Weighted cluster bounds for the ionic Hubbard model on a chain with pentagons and five sites per cell at n = 1

Spin-½ electrons move on an infinite one-dimensional lattice with sites A, B, C, D and E in each cell. Each cell's bonds, with the far end's cell offset in brackets, are of four types:
  α: A–C, A–C(1)
  β: B–D, D–E(1)
  γ: C–D
  δ: C–E, C–B(1)
Coordination numbers are 2 for A, B and E, 5 for C, and 3 for D.

  H = −Σ_bonds t T_ij + Σ_sites [U d_i + ε n_i],

with T_ij = Σ_σ (c†_iσ c_jσ + h.c.), n_i = n_i↑ + n_i↓ and d_i = n_i↑ n_i↓. Here t = 1 and U = 6; ε = −0.5 on A; ε = 0.5 on B, C, D and E. There is n = 1 electron per site, and e is the ground-state energy per site. How well do clusters of 2 to 8 sites, and stars, bound e from below?

Bounds are rounded outwards (lower ones down, upper ones up), and levels are rounded down unless marked “about”. Unless stated otherwise, gaps and percentages come from the printed numbers.

Single bonds. Sharing each site's terms equally among its bonds writes H − μ Σ n_i, with μ = 3, as a sum of two-site operators h.
  α, 2 per cell (1 = A, 2 = C): h = −T_12 + 3 d_1 + 1.2 d_2 − 1.75 n_1 − 0.5 n_2. With N = 0 to 4 electrons the lowest levels are 0, −1.125 − 0.125√89 ≥ −2.3043, −3.4689, −1.275 − 0.025√1721 ≥ −2.3122 and −0.3.
  β, 2 per cell (1 = B, 2 = D): h = −T_12 + 3 d_1 + 2 d_2 − 1.25 n_1 − (5/6) n_2. The levels are 0, −25/24 − (1/24)√601 ≥ −2.0632, −3.1923, −5/3 and 5/6.
  γ, 1 per cell (1 = C, 2 = D): h = −T_12 + 1.2 d_1 + 2 d_2 − 0.5 n_1 − (5/6) n_2. The levels are 0, −2/3 − (1/6)√37 ≥ −1.6805, −2.6879, −0.4 − (1/30)√949 ≥ −1.4269 and 8/15.
  δ, 2 per cell (1 = C, 2 = E): h = −T_12 + 1.2 d_1 + 3 d_2 − 0.5 n_1 − 1.25 n_2. The levels are 0, −0.875 − 0.125√73 ≥ −1.9431, −2.9607, −0.525 − 0.025√2041 ≥ −1.6545 and 0.7.
A cell has ⟨Σ n_i⟩ = 5, so e ≥ [2 × (−3.4689) + 2 × (−3.1923) − 2.6879 + 2 × (−2.9607) + 3 × 5]/5 ≥ −1.3864.

Stars. Give each site its own terms, with μ = 3.5, and half of each of its bonds. Its neighbours then enter through a single orbital 2, with hopping ½√(Σt²).
  A: Σt² = 2 × 1², so h = −√0.5 T_12 + 6 d_1 − 4 n_1, with lowest level −4.6017 at N = 2.
  B and E: Σt² = 2 × 1², so h = −√0.5 T_12 + 6 d_1 − 3 n_1, with lowest level −1.5 − 0.5√17 ≥ −3.5616 at N = 2.
  C: Σt² = 5 × 1², so h = −√1.25 T_12 + 6 d_1 − 3 n_1, with lowest level −1.5 − 0.5√29 ≥ −4.1926 at N = 2.
  D: Σt² = 3 × 1², so h = −√0.75 T_12 + 6 d_1 − 3 n_1, with lowest level −1.5 − 0.5√21 ≥ −3.7913 at N = 2.
So e ≥ [−4.6017 + 2 × (−3.5616) − 4.1926 − 3.7913 + 3.5 × 5]/5 ≥ −0.4418.

Upper bounds come from trial states. Uncorrelated sites, filled at random so as to minimize just the on-site terms, have energy 0.3. A Hartree–Fock state (local spins up to 0.45, a net spin of 0.10 per site) gives e ≤ −0.1094. Matrix-product states of bond dimension 16, 40 and 100 give e ≤ −0.1604, −0.1878 and −0.1937, the last with Sᶻ = 1/2 per cell. A gap is the distance from a lower bound to −0.1937, relative to the energy 0.3 + 0.1937 = 0.4937 gained over the uncorrelated sites.

Anderson's clusters. Averaging a ground state over the lattice's symmetries keeps its energy and gives equivalent terms equal means. The equivalent sites are B ~ E. So if a cluster operator h has the same total coefficient, for each type of term, as one cell of H − μ Σ n_i, then 5e − 5μ = ⟨h⟩, which is at least the lowest level λ of h over all sectors of particle number and Sᶻ. Each bound has its own best μ, and a cluster's means refer to a mixture of the lowest states of h with the right density. Several clusters (I, II, …) may share h, and then their λ add. In equal sharing, each of them counts once for every symmetric copy that it has per cell. The table gives the lower bound on e when each total is shared equally, and when the shares are optimized. Sites are named by position, so B1 is site B of cell 1.
row | sites | shape | bonds | largest sector | equal weights | optimized | gap | seconds
(a) | A0 C0 D0; C0 B1 D1 | path; path | 1α 1γ; 1β 1δ | 9 | −0.7770 | −0.7343 | 109% | 0.1
(b) | A0 C0 D0 B1; A0 C0 D0 E1 | star; path | 1α 1γ 1δ; 1α 1β 1γ | 36 | −0.9248 | −0.7293 | 108% | 0.2
(c) | C0 D0 C1 E1; A0 C0 B1 D1 | path; path | 1β 1γ 1δ; 1α 1β 1δ | 36 | −0.8396 | −0.6639 | 95% | 0.2
(d) | A0 C0 D0 C1 E1 | 5-ring | 2α 1β 1γ 1δ | 100 | −0.4503 | −0.4230 | 46% | 0.1
(e) | A0 C0 D0 B1 C1 E1 | 5-ring, one dangling site | 2α 1β 1γ 2δ | 400 | −0.5490 | −0.4148 | 45% | 0.5
(f) | A0 B0 C0 D0 C1 E1 | 5-ring, one dangling site | 2α 2β 1γ 1δ | 400 | −0.5774 | −0.4037 | 43% | 0.4
(g) | A0 C0 D0 B1 C1 D1 E1 | two 5-rings | 2α 2β 2γ 2δ | 1225 | −0.3887 | −0.3887 | 39% | 0.4
(h) | A0 C0 B1 C1 D1 C2 E2 | 5-ring, two dangling sites | 2α 2β 1γ 2δ | 1225 | −0.4295 | −0.3964 | 41% | 1
(i) | A0 C0 A1 B1 C1 D1 C2 E2 | two 5-rings | 4α 2β 1γ 2δ | 4900 | −0.3712 | −0.3697 | 36% | 8
With equal weights (b), (c), (e) and (f) each lose to some smaller cluster.

Number the sites as listed, from 1. Row (a) has bonds α 12, γ 23 in I and β 23, δ 12 in II. Its optimized weights, at μ = 3.22, round to
  h on I = −2 T_12 − T_23 + 6 d_1 + 6.36 d_2 + 0.04 d_3 − 3.72 n_1 − 3.27 n_2 − 0.07 n_3.
  h on II = −2 T_23 − 2 T_12 + 12 d_2 − 0.36 d_1 + 5.96 d_3 − 5.44 n_2 + 0.55 n_1 − 2.65 n_3.
With 0, 1, 2, … electrons the lowest levels are about 0.00, −5.59, −9.23, −9.398, −9.398, −6.57, −1.72 on I; 0.00, −6.91, −10.380, −10.373, −9.63, −5.42, 2.52 on II. The proved minima give e ≥ [−9.3983 − 10.3802 + 3.22 × 5]/5 = −0.7357. A separate certificate, not shown, has less rounded coefficients, and its own minima over all particle numbers give −0.7343.

Row (e) has bonds α 12 15, β 36, γ 23, δ 24 56. Its optimized weights, at μ = 2.73, round to
  h = −0.87 T_12 − 1.13 T_15 − 2 T_36 − T_23 − 0.11 T_24 − 1.89 T_56 + 6 d_1 − 0.05 d_4 + 12.05 d_6 + 1.65 d_2 + 4.35 d_5 + 6 d_3 − 3.23 n_1 + 0.02 n_4 − 4.48 n_6 − 0.64 n_2 − 1.59 n_5 − 2.23 n_3.
The levels are about 0.00, −6.35, −10.78, −13.66, −15.06, −15.718, −15.725, −15.723, −15.17, −12.38, −8.54, −3.25, 5.70. The proved minimum gives e ≥ [−15.7248 + 2.73 × 5]/5 ≥ −0.4150. A separate certificate with less rounded coefficients gives −0.4148.

Row (f) has bonds α 13 15, β 24 46, γ 34, δ 56. Its optimized weights, at μ = 3.22, round to
  h = −0.77 T_13 − 1.23 T_15 − 0.27 T_24 − 1.73 T_46 − T_34 − 2 T_56 + 6 d_1 − 0.03 d_2 + 12.03 d_6 + 2.11 d_3 + 3.89 d_5 + 6 d_4 − 3.72 n_1 + 0.01 n_2 − 5.45 n_6 − 0.8 n_3 − 1.92 n_5 − 2.72 n_4.
The levels are about 0.00, −7.05, −11.96, −15.27, −17.21, −18.120, −18.118, −18.118, −17.61, −15.17, −11.75, −7.14, 0.80. The proved minimum gives e ≥ [−18.1201 + 3.22 × 5]/5 ≥ −0.4041. A separate certificate with less rounded coefficients gives −0.4037.

Row (h) has bonds α 12 14, β 35 57, γ 45, δ 23 67. In its certificate, at μ = 3.35, h is the sum over rows of the coefficient times the average of the operators.
operators | equal share | mean at equal shares (uncertified) | optimized coefficient, rounded
T_ij on α bonds, total −2:
  T_12 | 1/2 | 0.73 | −1.18
  T_14 | 1/2 | 1.00 | −0.82
T_ij on β bonds, total −2:
  T_35 | 1/2 | 0.33 | −1.52
  T_57 | 1/2 | 0.63 | −0.48
T_ij on δ bonds, total −2:
  T_23 | 1/2 | 1.26 | −1.77
  T_67 | 1/2 | 1.30 | −0.23
d_i on B and E, total 12:
  d_3 | 1/2 | 0.07 | 10.02
  d_7 | 1/2 | 0.09 | 1.98
d_i on C, total 6:
  d_2 | 1/3 | 0.11 | 4.05
  d_4 | 1/3 | 0.12 | 2.11
  d_6 | 1/3 | 0.08 | −0.16
n_i on B and E, total −5.7:
  n_3 | 1/2 | 0.99 | −4.75
  n_7 | 1/2 | 0.99 | −0.95
n_i on C, total −2.85:
  n_2 | 1/3 | 1.01 | −2.02
  n_4 | 1/3 | 1.00 | −0.91
  n_6 | 1/3 | 0.99 | 0.08
The terms that leave no choice add −T_45 + 6 d_1 + 6 d_5 − 3.85 n_1 − 2.85 n_5.
The levels are about 0.00, −6.34, −11.24, −14.61, −16.67, −17.91, −18.726, −18.732, −18.740, −18.28, −17.19, −14.81, −11.49, −7.18, −0.50. The proved minimum gives e ≥ [−18.7403 + 3.35 × 5]/5 ≥ −0.3981. A separate certificate with less rounded coefficients gives −0.3964. Equal weights let ⟨T_57⟩ exceed ⟨T_35⟩ by 0.30, and the optimum brings both to about 0.52.

Reweighting (h) gains 0.0331, or 14% of its gap at equal weights. By the unrounded bounds of separate runs, reweighting only T_ij gives 28% of that gain, only d_i gives 8% and only n_i gives under 1%. Reweighting all but T_ij gives 31%, all but d_i gives 28% and all but n_i gives 58%.

The gap 0.2027 of (h) splits among the terms of H by the difference of their uncertified means:
term | coefficient per site | mean in the bound | in the best trial state | part of the gap
T_ij on α bonds | −0.4 | 0.62639 | 0.66058 | −0.0137
T_ij on β bonds | −0.4 | 0.52009 | 0.80217 | −0.1128
T_ij on γ bonds | −0.2 | 1.20081 | 0.36291 | 0.1676
T_ij on δ bonds | −0.4 | 1.27828 | 0.60226 | 0.2704
d_i on A | 1.2 | 0.07019 | 0.07675 | 0.0079
d_i on B and E | 2.4 | 0.07996 | 0.05444 | −0.0612
d_i on C | 1.2 | 0.10956 | 0.08734 | −0.0267
d_i on D | 1.2 | 0.09229 | 0.07077 | −0.0258
n_i on C | 0.1 | 1.01227 | 0.97362 | −0.0039
Three smaller terms, not listed, make up 0.0009.

Result: −0.3697 ≤ e ≤ −0.1937, a gap of 36%. The lower bound comes from row (i), by a separate certificate that is not shown. The best mean-field energy found, −0.1094, is too high by 0.0843 to 0.2603.